A Delsarte–Yudin test of the axes through the matrices of PGL(2, 4) as a ground state of 1/r² on ℝP¹⁵

N = 60 undirected axes in ℝ¹⁶ act as classical particles. Two at an angle θ have the distance r = sin θ. The energy E sums 1/r² over all 1770 pairs, and E₀ is its minimum. The candidate is the axes through the Möbius maps of the projective line over GF(4), as orthogonal 4×4 matrices on the vectors of zero sum, scaled to unit Frobenius norm.

Bounds are rounded outwards (lower ones down, upper ones up). Unlike other decimals, differences from a bound (also as percentages) use its printed value.

If g⁻¹g′ fixes j points, the inner product of g and g′ is (j − 1)/4. Besides the identity, the group has 24 elements with j = 0, 15 elements with j = 1, 20 elements with j = 2. For axes these inner products are squared.

With t = cos²θ, a pair has f(t) = 1/(1 − t). The zonal polynomials of ℝP¹⁵ are P₁ = (16t − 1)/15, P₂ = (120t² − 36t + 1)/85, P₃ = (704t³ − 440t² + 60t − 1)/323, … Decimals are calculated from unrounded values, and then rounded.
t | partners n | f | P₁ | P₂ | P₃
0 | 15 | 1 | −1/15 | 1/85 | −1/323
1/16 | 44 | 16/15 | 0 | −5/544 | 77/20672
So E/N = ½ Σ n f = 929/30. The candidate's structure factors S_k = 1 + Σ n P_k are S₁ = 0, S₂ = 105/136, S₃ = 5775/5168, so it's a 1-design. Any configuration's S_k are sums of squares, and for h = Σ c_k P_k,
2E/N = 60c₀ − h(1) + Σ n (f − h) + Σ_(k≥1) c_k S_k.
A bound needs h ≤ f and c₁, c₂, … ≥ 0.

Interpolating f at its own 0, 1/16, 1/16 gives Newton coefficients 1, 16/15, 256/225, and h = 29/27 + (94/75) P₁ + (544/675) P₂. It proves E₀/N ≥ 30.6555, and misses the candidate by (c₂S₂)/2 ≈ 0.311.

With S₁ = 0 the 59 partners have the mean t = 11/236, so Jensen's inequality suggests a tangent nearby. At t = 1/20, f = 20/19 and f′ = 400/361, so the tangent is h = 385/361 + (375/361) P₁. The slack f − h = (400/361)(t − 1/20)²/(1 − t) is nonnegative on [0, 1). Hence E₀/N ≥ (60c₀ − h(1))/2 = (60 × 385/361 − 40/19)/2, and
30.9418 ≤ E₀/N ≤ 30.9667.

These bounds differ by 0.0249, which is 3.1% of the 0.803 saved over random positions. Of the slack, 83.6% comes from t = 0 and 16.4% from t = 1/16. The candidate is not a ground state: numerical descent reaches a verified E/N ≤ 30.9551, which is below the candidate's E/N by 0.0116, or 47% of the gap. So 30.9418 ≤ E₀/N ≤ 30.9551.